Exactly solvable pieces for the spin-1 Heisenberg model on a bond-depleted checkerboard lattice, J = (1, 1/2, 2/3)

Spins 1 sit on an infinite checkerboard lattice with 1/6 of its bonds removed. Its 2D cell has eight sites (A1 to A4, B1 to B4), and B2(−1,0) is B2 shifted by (−1,0) cells. Each cell's 20 bonds form three symmetry classes:
class 1, J₁ = 1: A1–A2, A1–A3, A2–A4, A3–A4 (making squares)
class 2, J₂ = 1/2: A1–B2(−1,0), A1–B3(−1,0), A2–B1(0,−1), A2–B4(0,−1), A3–B1, A3–B4, A4–B2, A4–B3 (making squares)
class 3, J₃ = 2/3: A1–B1, A1–B1(0,−1), A2–B2, A2–B2(−1,0), A3–B3, A3–B3(−1,0), A4–B4, A4–B4(0,−1) (making chains)
H = Σ J Sᵢ·Sⱼ counts each bond once, with ħ = 1. Bound the ground-state energy per site, e.

Decimal bounds are rounded outwards (lower ones down, upper ones up). Gaps and percentages come from the printed numbers.

Let cₖ be the mean of ⟨S·S⟩ over class k. The classes have 1/2, 1 and 1 bonds per site, so e = (1/2)c₁ + (1/2)c₂ + (2/3)c₃. An operator inequality on a small piece, averaged over its symmetry copies, constrains c₁, c₂ and c₃ in any state. Minimizing e under such constraints gives a lower bound. A piece's sites are numbered as listed, and a sum of spins shares its letter with its quantum number.

Single bonds allow −2 ≤ c₁, c₂, c₃ ≤ 1, so e ≥ −10/3, with the optimum c = (−2, −2, −2).

Stars.
(a) On the four-arm star {A1, A2, A3, B1, B1(0,−1)}, K = S₂+S₃+S₄+S₅ and T = S₁+K give S₁·K = (1/2)T(T+1) − (1/2)K(K+1) − 1, with minimum −5 at (K, T) = (4, 3) (next −4 at (3, 2), then −3 at (2, 1)). Its bonds 1–2, 1–3 (class 1) and 1–4, 1–5 (class 3) give 2c₁ + 2c₃ ≥ −5, which the last optimum's −8 violates.
(b) The four-arm star {A1, B1, B1(0,−1), B2(−1,0), B3(−1,0)} has the levels of (a). Its bonds 1–4, 1–5 (class 2) and 1–2, 1–3 (class 3) give 2c₂ + 2c₃ ≥ −5, which the last optimum's −8 violates.
(c) On the six-arm star {A1, A2, A3, B1, B1(0,−1), B2(−1,0), B3(−1,0)}, K = S₂+…+S₇ and T = S₁+K give S₁·K = (1/2)T(T+1) − (1/2)K(K+1) − 1, with minimum −7 at (K, T) = (6, 5) (next −6 at (5, 4), then −5 at (4, 3)). Its bonds 1–2, 1–3 (class 1), 1–6, 1–7 (class 2) and 1–4, 1–5 (class 3) give 2c₁ + 2c₂ + 2c₃ ≥ −7, which the last optimum's −12 violates.
By (a), (b) and (c), e = (1/12)(2c₁ + 2c₃) + (1/12)(2c₂ + 2c₃) + (1/6)(2c₁ + 2c₂ + 2c₃) ≥ −5/12 − 5/12 − 7/6 = −2, now at c = (−1, −1, −3/2).

Simplices.
(d) On the triangle {A1, A3, B1}, T = S₁+S₂+S₃ gives S₁·S₂ + S₁·S₃ + S₂·S₃ = (1/2)T(T+1) − 3, with minimum −3 at T = 0 (next −2 at 1, then 0 at 2). Its bonds 1–2 (class 1), 2–3 (class 2) and 1–3 (class 3) give c₁ + c₂ + c₃ ≥ −3, which the last optimum's −7/2 violates.
The new optimum also rests on a piece of an earlier kind.
(e) On the two-arm star {A1, B1, B1(0,−1)}, K = S₂+S₃ and T = S₁+K give S₁·K = (1/2)T(T+1) − (1/2)K(K+1) − 1, with minimum −3 at (K, T) = (2, 1) (next −2 at (1, 0), then −1 at (1, 1) and (2, 2)). Its two bonds of class 3 give 2c₃ ≥ −3, which the last optimum's −3 just meets.
By (e) and (d), e = (1/12)(2c₃) + (1/2)(c₁ + c₂ + c₃) ≥ −1/4 − 3/2 = −7/4, now at c = (−1/2, −1, −3/2).

Complete multipartite pieces gain nothing, as c = (−1/2, −1, −3/2) still satisfies all 3 inequalities kept for these pieces, which aren't listed here.

Pieces with weighted inner bonds.
(f) On the bow tie {A1, A2, B1(0,−1), A3, B1}, K = S₂+S₃, L = S₄+S₅, M = K+L and T = S₁+M give 2S₁·M + S₄·S₅ + S₂·S₃ = T(T+1) − M(M+1) + (1/2)L(L+1) + (1/2)K(K+1) − 6, with minimum −8 at (K, L, M, T) = (1, 1, 2, 1), (1, 2, 3, 2) and (2, 2, 4, 3) (next −7 at (0, 1, 1, 0) and (0, 2, 2, 1)), up to swapping like groups of sites. Its bonds 1–2, 1–4 (class 1), 2–3, 4–5 (class 2) and 1–3, 1–5 (class 3), counted with their weights, give 4c₁ + 2c₂ + 4c₃ ≥ −8, which the last optimum's −10 violates.
(g) On the 7-site piece {A1, B1, B1(0,−1), A2, B2(−1,0), A3, B3(−1,0)}, K = S₄+S₅, L = S₆+S₇, M = S₂+S₃+K+L and T = S₁+M give S₁·M + S₆·S₇ + S₄·S₅ = (1/2)T(T+1) − (1/2)M(M+1) + (1/2)L(L+1) + (1/2)K(K+1) − 5, with minimum −7 at (K, L, M, T) = (0, 0, 2, 1), (0, 1, 3, 2) and (1, 1, 4, 3) (next −6), up to swapping like groups of sites. Its bonds 1–4, 1–6 (class 1), 1–5, 1–7 (class 2) and 1–2, 1–3, 4–5, 6–7 (class 3) give 2c₁ + 2c₂ + 4c₃ ≥ −7, which the last optimum's −9 violates.
(h) On the 7-site piece {A1, A2, B1(0,−1), B2(−1,0), A3, B1, B3(−1,0)}, K = S₃+S₄, L = S₂+K, M = S₆+S₇, N = S₅+M, P = L+N and T = S₁+P give 2S₁·P + S₅·M + S₂·K = T(T+1) − P(P+1) + (1/2)N(N+1) − (1/2)M(M+1) + (1/2)L(L+1) − (1/2)K(K+1) − 4, with minimum −12 at (K, L, M, N, P, T) = (2, 1, 2, 1, 2, 1), (2, 1, 2, 2, 3, 2) and (2, 2, 2, 2, 4, 3) (next −11 at (2, 1, 2, 3, 4, 3) and (2, 2, 2, 3, 5, 4)), up to swapping like groups of sites. Its bonds 1–2, 1–5 (class 1), 1–4, 1–7, 2–3, 5–6 (class 2) and 1–3, 1–6, 2–4, 5–7 (class 3), counted with their weights, give 4c₁ + 6c₂ + 6c₃ ≥ −12, which the last optimum's −17 violates.
By (f), (g) and (h), e = (1/18)(4c₁ + 2c₂ + 4c₃) + (1/36)(2c₁ + 2c₂ + 4c₃) + (1/18)(4c₁ + 6c₂ + 6c₃) ≥ −4/9 − 7/36 − 2/3 = −47/36, now at c = (−1/2, −1/3, −4/3).

Trial states give upper bounds.
Point the spins in a plane, with A1 at 0°, A2 at 110°, A3 at 110°, A4 at 355°, B1 at 225°, B2 at 245°, B3 at 245°, B4 at 220° in every cell. Then c₁ = (1/2)cos 110° + (1/2)cos 115°, c₂ = (1/2)cos 110° + (1/2)cos 115° and c₃ = cos 135°, so e ≤ −0.8537.
Put B1, B2, B3 and B4 down and A1, A2, A3 and A4 up in every cell. Then 0 of 4, 8 of 8 and 8 of 8 bonds are antiparallel, so c = (1, −1, −1) and e ≤ −2/3 < −0.6666.
On each antiparallel bond, with i up and j down, now apply exp(−2iθ SˣᵢSʸⱼ), and write s = sin θ, u = cos θ. These gates commute, and a partner of spin S shortens a site's mean spin by u^(2S). Summing 2S over a site's partners gives m = 8. With g = uᵐ⁻¹, a gated bond's ⟨S·S⟩ is multiplied by gᵢgⱼ + s(gᵢ + gⱼ), and any other's by u^(2S) for each partner that its ends don't share:
  c₁ = u⁸
  c₂ = −u¹⁴ − 2su⁷
  c₃ = −u¹⁴ − 2su⁷
At s = 0.17, c ≈ (0.88932, −1.12125, −1.12125) and e ≤ −0.8634.
Or isolate the square {A1, A4, A2, A3}, repeated in every cell, and leave the other four spins unpolarized. Rotation-averaged ground states make all other bonds vanish. On {A1, A4, A2, A3}, K = S₁+S₂, L = S₃+S₄ and T = K+L give K·L = (1/2)T(T+1) − (1/2)L(L+1) − (1/2)K(K+1), with minimum −6 at (K, L, T) = (2, 2, 0). So e ≤ (−6)/8 = −3/4 = −0.75.

Each row keeps the pieces above it, except in the last column. Gaps run from the exact fractions above to the −0.8634 of the gated state, relative to its magnitude.
pieces added | inequalities kept for these pieces (the strongest for each left side) | e ≥ | gap | e ≥ from these and single bonds
single bonds | 6 | −3.3334 | 286% | −3.3334
stars | 16 | −2.0000 | 132% | −2.0000
simplices | 1 | −1.7500 | 103% | −1.8334
complete multipartite pieces | 3 | −1.7500 | 103% | −2.5834
pieces with weighted inner bonds | 76 | −1.3056 | 51% | −1.3056
The last column also rests on:
  2c₂ + 2c₃ ≥ −6, from equal weights on the square {A1, A2, B1(0,−1), B2(−1,0)} (opposite corners first)
  4c₁ ≥ −6, from equal weights on the square {A1, A4, A2, A3} (opposite corners first)
  for simplices, e = (1/6)c₃ + (1/2)(c₁ + c₂ + c₃) ≥ −1/3 − 3/2 = −11/6
  for complete multipartite pieces, e = (1/6)c₃ + (1/4)(2c₂ + 2c₃) + (1/8)(4c₁) ≥ −1/3 − 3/2 − 3/4 = −31/12
Of the inequalities kept in all rows together, 86 aren't printed above, as no bound in the table needs them.

So −1.3056 ≤ e ≤ −0.8634. The gated state leaves slack 4.8298 in (f), 2.0511 in (g) and 2.1023 in (h). Multiplied by 1/18, 1/36 and 1/18, that is 61%, 13% and 26% of the gap of 0.4422. With e ≤ −0.8634, single bonds and the lettered inequalities force c₃ ≥ −1.500.

Varying J₂ alone also uses:
  2c₂ ≥ −3, from equal weights on the two-arm star {A1, B2(−1,0), B3(−1,0)}
  4c₁ + 4c₂ + 2c₃ ≥ −8, from weights 2 (1–2, 1–3, 1–4, 1–5) and 1 (2–3, 4–5) on the bow tie {A1, A2, B2(−1,0), A3, B3(−1,0)}
  2c₁ + 4c₂ + 2c₃ ≥ −7, from weights 1 (1–2, 1–3, 1–4, 1–5, 1–6, 1–7, 4–5, 6–7) on the 7-site piece {A1, B2(−1,0), B3(−1,0), A2, B1(0,−1), A3, B1}
The bound is then a broken line:
J₂ | optimal c | e ≥
0 to 1/4 | (−1, 1, −3/2) | −3/2 + J₂
1/4 to 1/3 | (−1/2, 0, −3/2) | −5/4
1/3 to 7/12 | (−1/2, −1/3, −4/3) | −41/36 − (1/3)J₂
7/12 to 17/24 | (−1, −2/3, −2/3) | −17/18 − (2/3)J₂
17/24 to 5/6 | (−1/2, −4/3, −1/3) | −17/36 − (4/3)J₂
5/6 to 2 | (0, −3/2, −1/2) | −1/3 − (3/2)J₂